Casimir inequalities for a spin-(1, ½, 1) Heisenberg strip with three sites, one square and four hexagons per cell

Each cell n ∈ ℤ has spins aₙ, bₙ and cₙ of lengths 1, ½ and 1 (ħ = 1), and

H = Σₙ [aₙ·bₙ + bₙ·cₙ₊₁ + aₙ·cₙ + bₙ·bₙ₊₁ + cₙ·aₙ₊₂].

Bound the ground-state energy per cell, e, in exact rationals by adding angular momenta.

Bounds and percentage ranges are rounded outwards (lower ends down, upper ends up), but a fraction's decimal after ≈ is rounded to the nearest. The gap and percentages come from the printed bounds.

Averaged over n, let x = ⟨aₙ·bₙ + bₙ·cₙ₊₁⟩/2, y = ⟨aₙ·cₙ⟩, z = ⟨bₙ·bₙ₊₁⟩ and u = ⟨cₙ·aₙ₊₂⟩, so that e = 2x + y + z + u. A block here is two groups of spins, with one coupling inside each and one between them. The pairs in a group of total length A add up to [A(A + 1) − Σs(s + 1)]/2, and groups of lengths A ≥ B have a scalar product in [−B(A + 1), AB]. A block's lowest level, averaged over its images under the lattice's symmetries, is a linear inequality on the means, and a linear program combines these.

Single bonds give x ≥ −1, y ≥ −2, z ≥ −3/4 and u ≥ −2, so e ≥ −2 − 2 − 3/4 − 2 = −27/4 = −6.75.

Blocks of three spins:
- b₁·(a₁ + c₂) ≥ −½×(2 + 1), so x ≥ −3/4 (the last optimum had −1).
- c₁·(a₁ + a₃) ≥ −1×(2 + 1), so y + u ≥ −3 (was −4).
- b₂·(b₁ + b₃) ≥ −½×(1 + 1), so z ≥ −1/2 (was −3/4).
Then e = 2x + (y + u) + z ≥ −3/2 − 3 − 1/2 = −5. An optimal point is x = −3/4, y = −7/4, z = −1/2, u = −5/4.

Blocks of four spins:
- a₃·(c₁ + b₃ + c₃) ≥ −1×(5/2 + 1), so x + y + u ≥ −7/2 (was −15/4).
- b₁·(a₁ + b₂ + c₂) ≥ −½×(5/2 + 1), so 2x + z ≥ −7/4 (was −2).
- b₂·(b₁ + a₂ + b₃) ≥ −½×(2 + 1), so x + 2z ≥ −3/2 (was −7/4).
Then e = (x + y + u) + (1/3)(2x + z) + (1/3)(x + 2z) ≥ −7/2 − 7/12 − 1/2 = −55/12 ≈ −4.5833. An optimal point is x = −2/3, y = −11/6, z = −5/12, u = −1.

Blocks of five spins:
- b₂·(b₁ + a₂ + b₃ + c₃) ≥ −½×(3 + 1), so x + z ≥ −1 (was −13/12).
Then e = (x + y + u) + (x + z) ≥ −7/2 − 1 = −9/2 = −4.5. An optimal point is x = −1/2, y = −1, z = −1/2, u = −2. Such blocks of six gain nothing in x, y, z and u alone.

All two-group blocks of up to six among nine consecutive spins (ordered a₁, b₁, c₁, a₂, …), with 17 unknowns, stay at −9/2.

From above, take products of blocks in which two groups at full length are coupled to their least total spin. The projection theorem gives the moments, and a bond between blocks has their product. Periods of 1, 2 and 3 cells were searched.
- Single spins, repeated every two cells: point a₁, b₂, c₂ up and b₁, c₁, a₂ down. Then x = −1/2, y = −1, z = −1/4 and u = −1, so e ≤ −13/4 = −3.25.
- Pairs: nothing lower was found.
- Up to five spins, repeated every two cells: couple a₁ + b₂ + c₂ (spin 5/2) with b₁ to total spin 2, pointing up, so that, for example, ⟨b₁·b₂⟩ = −7/20, ⟨a₁·b₁⟩ = −7/10, ⟨bᶻ₂⟩ = 7/15, ⟨aᶻ₁⟩ = 14/15 and ⟨bᶻ₁⟩ = −1/3; point c₁, a₂ down. Then x = (−2×7/10 − 2×7/15)/4 = −7/12, y = −14/15, z = (−7/20 − 7/45)/2 = −91/360 and u = −14/15, so e ≤ −1183/360 ≈ −3.2861.

Numerically, locally translation-invariant density matrices on 8 spins certify e ≥ −4.419 (1 s for the best cluster tried), and a matrix-product state of bond dimension 32 certifies e ≤ −4.111 (2 s). The gap between the rational bounds −9/2 and −1183/360 is 1.214, about 30% of |e| ≈ 4.111. By the numerical bounds, the rational lower bound's own error is 6 to 33% of that gap.

The matrix-product state has x = −0.610, y = −1.313, z = −0.293 and u = −1.285 (uncertified). Its excess over −9/2, which includes its own error, is the sum of each inequality's slack times its multiplier:

inequality | slack | multiplier | product
x + y + u ≥ −7/2 | 0.292 | 1 | 0.292
x + z ≥ −1 | 0.097 | 1 | 0.097

These products, from the rounded means, add up to 0.389.

With coupling J on the u bonds, e = 2x + y + z + Ju. Other blocks then matter too:
- a₁·(b₁ + c₁) ≥ −1×(3/2 + 1), so x + y ≥ −5/2.
- a₃·(c₁ + b₃) ≥ −1×(3/2 + 1), so x + u ≥ −5/2.

J | optimal x, y, z, u | e ≥
0 to 1 | −1/2, −2, −1/2, −1 | −7/2 − J
1 to 4 | −1/2, −1, −1/2, −2 | −5/2 − 2J